A moment bootstrap for the spinless model with two repulsions on the checkerboard lattice at n = 1/2

Spinless fermions move on an infinite two-dimensional lattice with sites A and B in each cell. Each cell's bonds, with the far end's cell offset in brackets, are of three types:
  α (sides): A–B, A–B(1,0), B–A(0,1), A–B(1,−1), with t = 1, V = 4
  β (diagonals): A–A(1,0), B–B(0,1), with t = 0.25, V = 1
  γ (farther pairs): B–B(1,0), A–A(0,1), with t = 0, V = 2
Each site has eight bonds.

  H = Σ_bonds [−t T_ij + V q_i q_j],

with T_ij = c†_i c_j + h.c. and q_i = n_i − ½. There are n = 1/2 fermions per site, or 1 per cell, and e is the ground-state energy per site. Which families of operators raise the lower bound on e most?

Bounds on e are rounded outwards (lower ones down, upper ones up), and a tiny safety margin can shift even round values. Gaps and percentages come from the rounded bounds.

For any operators O_a, the matrix ⟨O_a† O_b⟩ is positive semidefinite. The expectation values (moments) of a ground state averaged over the symmetries of H obey this. So the least energy of all symmetric moments that do, and that have the given density, is a lower bound, which a sum of squares certifies. Sites are named by position, so B10 is site B of cell (1,0). The equation of motion
  [c(A11), H] = −0.25 [c(A01) + c(A21)] − [c(B10) + c(B11) + c(B20) + c(B21)] + [q(A01) + q(A21)] c(A11) + 2 [q(A10) + q(A12)] c(A11) + 4 [q(B10) + q(B11) + q(B20) + q(B21)] c(A11)
suggests which O to try.

Positive density matrices on single bonds, kept throughout, give e ≥ −5.0001. At that optimum the amplitudes g = ⟨c†_i c_j⟩ around a site have Σg² = 6 × 0.500² + 2 × 0.000² ≈ 1.500, above Pauli's limit ⟨n⟩(1 − ⟨n⟩) = 0.500 × 0.500 ≈ 0.250. Operators are taken from windows: those of radius 0 to 2, counted in bonds, around the site A00 hold 1, 9 and 25 sites. Taking as O every c_i and c†_i in the largest window gives −3.6044. With windows of radius 0, 1 and 2 this bound is −5.0001, −3.6716 and −3.6044.

Upper bounds come from trial states. Uncorrelated sites, filled at random, have energy 0. A Hartree–Fock state (densities that differ by up to 0.85 on equivalent sites) gives e ≤ −1.5363. Separate strips holding 17/20 of the bonds, in matrix-product states of bond dimension 50, give e ≤ −1.5123. A gap is the distance from a lower bound to −1.5363, relative to the energy 1.5363 gained over the uncorrelated sites.

Each round now tries every remaining family and keeps the best. One-site operators fill the window of radius 2, and the others that of radius 1, which has 20 bonds. Here a pair i, j is a bond; a triple i, j, k is any three connected sites; l is two bonds from i. Adjoints are included. The 6-site ρ is the density matrix of the sites A01 B01 A02 B10 A11 B11. A ground state also has ⟨[H, O]⟩ = 0, which is tried for number-conserving O of low degree whose equation needs no new moments. Trials above a size limit were skipped. Each entry is the rise of the rounded lower bound, in percent of the distance 2.0681 from −3.6044 to the upper bound, and 0 stands for anything under 0.05.
family | new moments at first | round 1 | round 2 | round 3 | round 4
{n_i, c†_i c_j} | 104 | 92.7 | 0.4 | 0.2 | kept
c_i c_j | 31 | 41.3 | 0.1 | 0 | 0
q_i c_j | 154 | 94.3 | not tried | not tried | not tried
q_i q_j | 24 | 73.1 | 0 | 0 | 0.1
c†_i c_j c_k | 865 | 0 | not tried | not tried | not tried
q_i q_j c_k | 1008 | 94.9 | kept | kept | kept
c†_i c_l | 53 | 0 | 0 | 0 | 0.2
c_i c_l | 38 | 0 | 0 | 0 | 0
6-site ρ | 229 | 89.5 | 0.6 | kept | kept
⟨[H, O]⟩ = 0 | 0 | no equations | no equations | 0 | 0
Most of what {n_i, c†_i c_j} offered in round 1 is also supplied by q_i q_j c_k. Most of what 6-site ρ offered in round 1 is also supplied by q_i q_j c_k.

In the ladder each row adds to those above it. The last columns are some uncertified means at one optimum. Sums and limits use their unrounded values.
added | moments | largest matrix | seconds for this solve alone | lower bound | gap | T_ij on α | q_i q_j on α | T_ij on β | q_i q_j on β | q_i q_j on γ | Σg² | Pauli's limit
bonds only | 7 | 2 | <0.1 | −5.0001 | 225% | 1.000 | −0.250 | 1.000 | −0.250 | −0.250 | 1.500 | 0.250
c_i | 24 | 25 | <0.1 | −3.6044 | 135% | 0.415 | −0.250 | 0.096 | −0.250 | −0.250 | 0.180 | 0.250
q_i q_j c_k | 1032 | 169 | 4 | −1.6410 | 6.8% | 0.343 | −0.161 | 0.039 | 0.116 | 0.112 | 0.119 | 0.250
6-site ρ | 1141 | 169 | 4 | −1.6291 | 6.0% | 0.338 | −0.162 | 0.039 | 0.119 | 0.116 | 0.115 | 0.250
{n_i, c†_i c_j} | 1198 | 169 | 5 | −1.6250 | 5.8% | 0.334 | −0.163 | 0.036 | 0.120 | 0.117 | 0.112 | 0.250
c†_i c_l | 1273 | 169 | 5 | −1.6213 | 5.5% | 0.328 | −0.164 | 0.035 | 0.121 | 0.119 | 0.108 | 0.250

From the bound −1.6213 after round 4, leaving out q_i q_j c_k costs 0.0130; c_i costs 0.0128; {n_i, c†_i c_j} costs 0.0078; c†_i c_l costs 0.0037; 6-site ρ costs 0.0025.

The gap 0.0850 of the best bound splits among the terms of H by the difference of their uncertified means:
term | coefficient per site | mean in the bound | in the best trial state | part of the gap
T_ij on α bonds | −2 | 0.32825 | 0.25177 | 0.153
q_i q_j on α bonds | 8 | −0.16441 | −0.19624 | −0.255
T_ij on β bonds | −0.25 | 0.03498 | 0.00412 | 0.008
q_i q_j on β bonds | 1 | 0.12142 | 0.17936 | 0.058
q_i q_j on γ bonds | 2 | 0.11896 | 0.17936 | 0.121

Result: −1.6213 ≤ e ≤ −1.5363, a gap of 5.5%.